Where Temple's bound loses for ¹A₁, ³B₂ and ¹B₂ in Li₂H₂⁶⁺ (R × 5R/4 rectangle, R = 1.25 bohr)

Two electrons move in the continuum around fixed nuclei: Li(1), H(1), H(2) and Li(2) go round a rectangle, whose side Li(1)–H(1) is R and whose side H(1)–H(2) is 5R/4, where R = 1.25. In atomic units Ĥ = h₁ + h₂ + 1/r₁₂, with h = −∇²/2 − 3/r_Li(1) − 1/r_H(1) − 1/r_H(2) − 3/r_Li(2). Energies omit the nuclear repulsion, 2·3/1.25 + 1/1.5625 + 9/1.5625 + 2·3/2.001 ≈ 14.199. The point group is C2v, with Li(1) at (0, −0.78, −0.31), H(1) at (0, −0.78, 0.94), H(2) at (0, 0.78, 0.94) and Li(2) at (0, 0.78, −0.31). In each of the sectors ¹A₁ (totally symmetric), ³B₂ (transforming like y) and ¹B₂, the levels are E₀ ≤ E₁ ≤ …, with each multiplet counted once. How is a trial function's residual spread over kinetic energy, and what does weighting it gain?

Bounds are rounded outwards (lower ones and ρ down, upper ones up), and gaps and percentages come from the printed numbers. Gaps, w and w·m are rounded up, and shares of ‖r‖² down.

Certified lower bounds on the levels of h include −8.035 (1a₁), −7.474 (1b₂), −4.822 (2a₁) and −3.855 (2b₂). Their sums bound the levels of Ĥ, as the repulsion is positive. Bazley's projection, 1/r₁₂ ≥ (Q r₁₂ Q)⁻¹ with Q spanned by the pairs of 38 orbitals, restores part of it:

sector | some low configurations without repulsion | Bazley's E₀ ≥ | Bazley's E₁ ≥
¹A₁ | (1a₁)² −16.070, (1b₂)² −14.948, 1a₁ 2a₁ −12.857 | −15.096 | −13.649
³B₂ | 1a₁ 1b₂ −15.509, 1b₂ 2a₁ −12.296, 1a₁ 2b₂ −11.890 | −14.846 | −11.635
¹B₂ | 1a₁ 1b₂ −15.509, 1b₂ 2a₁ −12.296, 1a₁ 2b₂ −11.890 | −13.918 | −11.622

For a normalized ψ of K symmetrized correlated Gaussians, λ = ⟨Ĥ⟩ is an upper bound and r = (Ĥ − λ)ψ is the residual. If λ < ρ ≤ E₁, then (Ĥ − E₀)(Ĥ − ρ) ≥ 0, which gives Temple's E₀ ≥ λ − ‖r‖²/(ρ − λ). Even with half its kinetic energy, h is certified to stay above −14.1. So with T the electrons' kinetic energy and any s > 0, Ĥ + c ≥ (T + s)/2 for c = 28.2 + s/2. Dividing the product by Ĥ + c discounts the residual's short wavelengths, and gives the weighted bound E₀ ≥ λ − μ(ρ + c)/(ρ − λ) for a certified μ ≥ 2⟨r|(T + s)⁻¹|r⟩. Both norms are rounded up far enough to cover the rounding of λ.

Both norms come from m(t) = ⟨r|exp(−tT)|r⟩, in which kinetic energies above about 1/t are damped: ‖r‖² = m(0), and μ must be at least 2∫exp(−st)m(t)dt over t > 0. That integrand is convex, so trapezoids overestimate it, and any μ ≥ Σ w·m will do. The weight w is exp(−st) times the lengths of the intervals beside t, with 2/s for the unbounded one. Each sector's first table has m for several bases, and that sum for the largest, all rounded up. Its second compares some smaller bases' gaps with their error, estimated by the height δ of their λ above the best one.

¹A₁ has ρ = −13.649, s = 5 and c = 30.7:

t | m, K = 16 | m, K = 64 | m, K = 256 | w | w·m
0 | 12.2 | 1.94 | 0.344 | 1.00×10⁻⁶ | 3.44×10⁻⁷
1×10⁻⁶ | not computed | not computed | 0.0121 | 5.00×10⁻⁶ | 6.05×10⁻⁸
5×10⁻⁶ | not computed | not computed | 0.00403 | 1.90×10⁻⁵ | 7.66×10⁻⁸
2×10⁻⁵ | not computed | 0.129 | 0.00157 | 9.50×10⁻⁵ | 1.50×10⁻⁷
0.0001 | 3.75 | 0.0426 | 0.000548 | 0.000480 | 2.64×10⁻⁷
0.0005 | 0.967 | 0.0164 | 0.000212 | 0.00190 | 4.03×10⁻⁷
0.002 | 0.292 | 0.00555 | 8.58×10⁻⁵ | 0.00941 | 8.08×10⁻⁷
0.01 | 0.0800 | 0.00150 | 2.31×10⁻⁵ | 0.0457 | 1.06×10⁻⁶
0.05 | 0.0196 | 0.000310 | 3.67×10⁻⁶ | 0.148 | 5.44×10⁻⁷
0.2 | 0.00344 | 4.09×10⁻⁵ | 4.08×10⁻⁷ | 0.203 | 8.29×10⁻⁸

The sum is at most 3.80×10⁻⁶. With μ = 3.80×10⁻⁶ and λ = −15.0587071 the gap is 3.80×10⁻⁶·17.051/1.4097071 ≤ 0.0000460, against Temple's 0.344/1.4097071 ≤ 0.245. So E₀ ∈ [−15.0587531, −15.0587071].

K | λ | δ | ‖r‖² | μ | Temple gap/δ | weighted gap/δ
1 | −14.098 | 0.961 | 44.2 | 1.50 | 102 | 59
2 | −14.772 | 0.287 | 41.4 | 0.488 | 128 | 26
4 | −14.954 | 0.105 | 28.5 | 0.201 | 208 | 25
8 | −15.032 | 0.0267 | 17.1 | 0.0526 | 463 | 24
64 | −15.05860 | 0.000107 | 1.94 | 0.000278 | 12862 | 31

³B₂ has ρ = −11.635, s = 5 and c = 30.7:

t | m, K = 16 | m, K = 64 | m, K = 256 | w | w·m
0 | 7.16 | 1.16 | 0.319 | 2.00×10⁻⁷ | 6.38×10⁻⁸
2×10⁻⁷ | not computed | not computed | 0.0243 | 1.00×10⁻⁶ | 2.43×10⁻⁸
1×10⁻⁶ | not computed | not computed | 0.00392 | 4.80×10⁻⁶ | 1.89×10⁻⁸
5×10⁻⁶ | not computed | 0.110 | 0.00128 | 1.90×10⁻⁵ | 2.44×10⁻⁸
2×10⁻⁵ | not computed | 0.0484 | 0.000566 | 9.50×10⁻⁵ | 5.38×10⁻⁸
0.0001 | 0.699 | 0.0164 | 0.000251 | 0.000480 | 1.21×10⁻⁷
0.0005 | 0.202 | 0.00508 | 0.000102 | 0.00190 | 1.94×10⁻⁷
0.002 | 0.0932 | 0.00159 | 3.84×10⁻⁵ | 0.00941 | 3.62×10⁻⁷
0.01 | 0.0326 | 0.000439 | 8.38×10⁻⁶ | 0.0457 | 3.83×10⁻⁷
0.05 | 0.00698 | 7.87×10⁻⁵ | 1.18×10⁻⁶ | 0.148 | 1.75×10⁻⁷
0.2 | 0.000930 | 9.86×10⁻⁶ | 1.20×10⁻⁷ | 0.203 | 2.44×10⁻⁸

The sum is at most 1.45×10⁻⁶. With μ = 1.45×10⁻⁶ and λ = −14.82456593 the gap is 1.45×10⁻⁶·19.065/3.18956593 ≤ 0.00000867, against Temple's 0.319/3.18956593 ≤ 0.101. So E₀ ∈ [−14.82457460, −14.82456593].

K | λ | δ | ‖r‖² | μ | Temple gap/δ | weighted gap/δ
4 | −14.772 | 0.0526 | 28.9 | 0.112 | 175 | 13
8 | −14.814 | 0.0106 | 14.2 | 0.0236 | 421 | 13
16 | −14.8222 | 0.00237 | 7.16 | 0.00504 | 948 | 13
32 | −14.82428 | 0.000286 | 3.61 | 0.000717 | 3958 | 15
64 | −14.824535 | 3.09×10⁻⁵ | 1.16 | 7.88×10⁻⁵ | 11770 | 15

¹B₂ has ρ = −11.622, s = 5 and c = 30.7:

t | m, K = 16 | m, K = 64 | m, K = 256 | w | w·m
0 | 7.61 | 1.58 | 0.336 | 1.00×10⁻⁶ | 3.36×10⁻⁷
1×10⁻⁶ | not computed | not computed | 0.0137 | 5.00×10⁻⁶ | 6.85×10⁻⁸
5×10⁻⁶ | not computed | not computed | 0.00456 | 1.90×10⁻⁵ | 8.67×10⁻⁸
2×10⁻⁵ | not computed | 0.0973 | 0.00175 | 9.50×10⁻⁵ | 1.67×10⁻⁷
0.0001 | 1.43 | 0.0428 | 0.000678 | 0.000480 | 3.26×10⁻⁷
0.0005 | 0.489 | 0.0162 | 0.000266 | 0.00190 | 5.06×10⁻⁷
0.002 | 0.226 | 0.00594 | 0.000102 | 0.00941 | 9.60×10⁻⁷
0.01 | 0.0741 | 0.00158 | 2.81×10⁻⁵ | 0.0457 | 1.29×10⁻⁶
0.05 | 0.0136 | 0.000283 | 4.81×10⁻⁶ | 0.148 | 7.12×10⁻⁷
0.2 | 0.00200 | 3.33×10⁻⁵ | 4.90×10⁻⁷ | 0.203 | 9.95×10⁻⁸

The sum is at most 4.56×10⁻⁶. With μ = 4.56×10⁻⁶ and λ = −13.7669140 the gap is 4.56×10⁻⁶·19.078/2.1449140 ≤ 0.0000406, against Temple's 0.336/2.1449140 ≤ 0.157. So E₀ ∈ [−13.7669546, −13.7669140].

K | λ | δ | ‖r‖² | μ | Temple gap/δ | weighted gap/δ
2 | −13.566 | 0.201 | 36.2 | 0.389 | 93 | 19
4 | −13.695 | 0.0719 | 25.4 | 0.134 | 170 | 17
8 | −13.744 | 0.0229 | 18.3 | 0.0468 | 377 | 18
16 | −13.7619 | 0.00501 | 7.61 | 0.0104 | 710 | 19
64 | −13.76681 | 0.000104 | 1.58 | 0.000269 | 7083 | 23

At most 2.72 m(t) of ‖r‖² can lie at kinetic energies T < 1/t, so the rest lies higher. That share is shown for the largest basis, using a lower bound on its ‖r‖². The table also gives the factors by which the error and the two norms fall as K grows, and the enclosure's width relative to the ionization energy (the ion's ground energy, from a separate trial function, less this level's upper bound: −8.028 + 15.058 = 7.030 for ¹A₁, −8.028 + 14.824 = 6.796 for ³B₂, −8.028 + 13.766 = 5.738 for ¹B₂).

sector | share of ‖r‖² | K | δ falls by | μ by | ‖r‖² by | width | seconds for the largest basis
¹A₁ | 1 − 2.72·0.0121/0.343 ≥ 90% at T > 1000000 | 4 → 64 | 981 | 723 | 15 | 0.00065% | 45
³B₂ | 1 − 2.72·0.0243/0.317 ≥ 79% at T > 5000000 | 16 → 64 | 77 | 64 | 6.2 | 0.00013% | 54
¹B₂ | 1 − 2.72·0.0137/0.335 ≥ 88% at T > 1000000 | 8 → 64 | 220 | 174 | 12 | 0.00071% | 50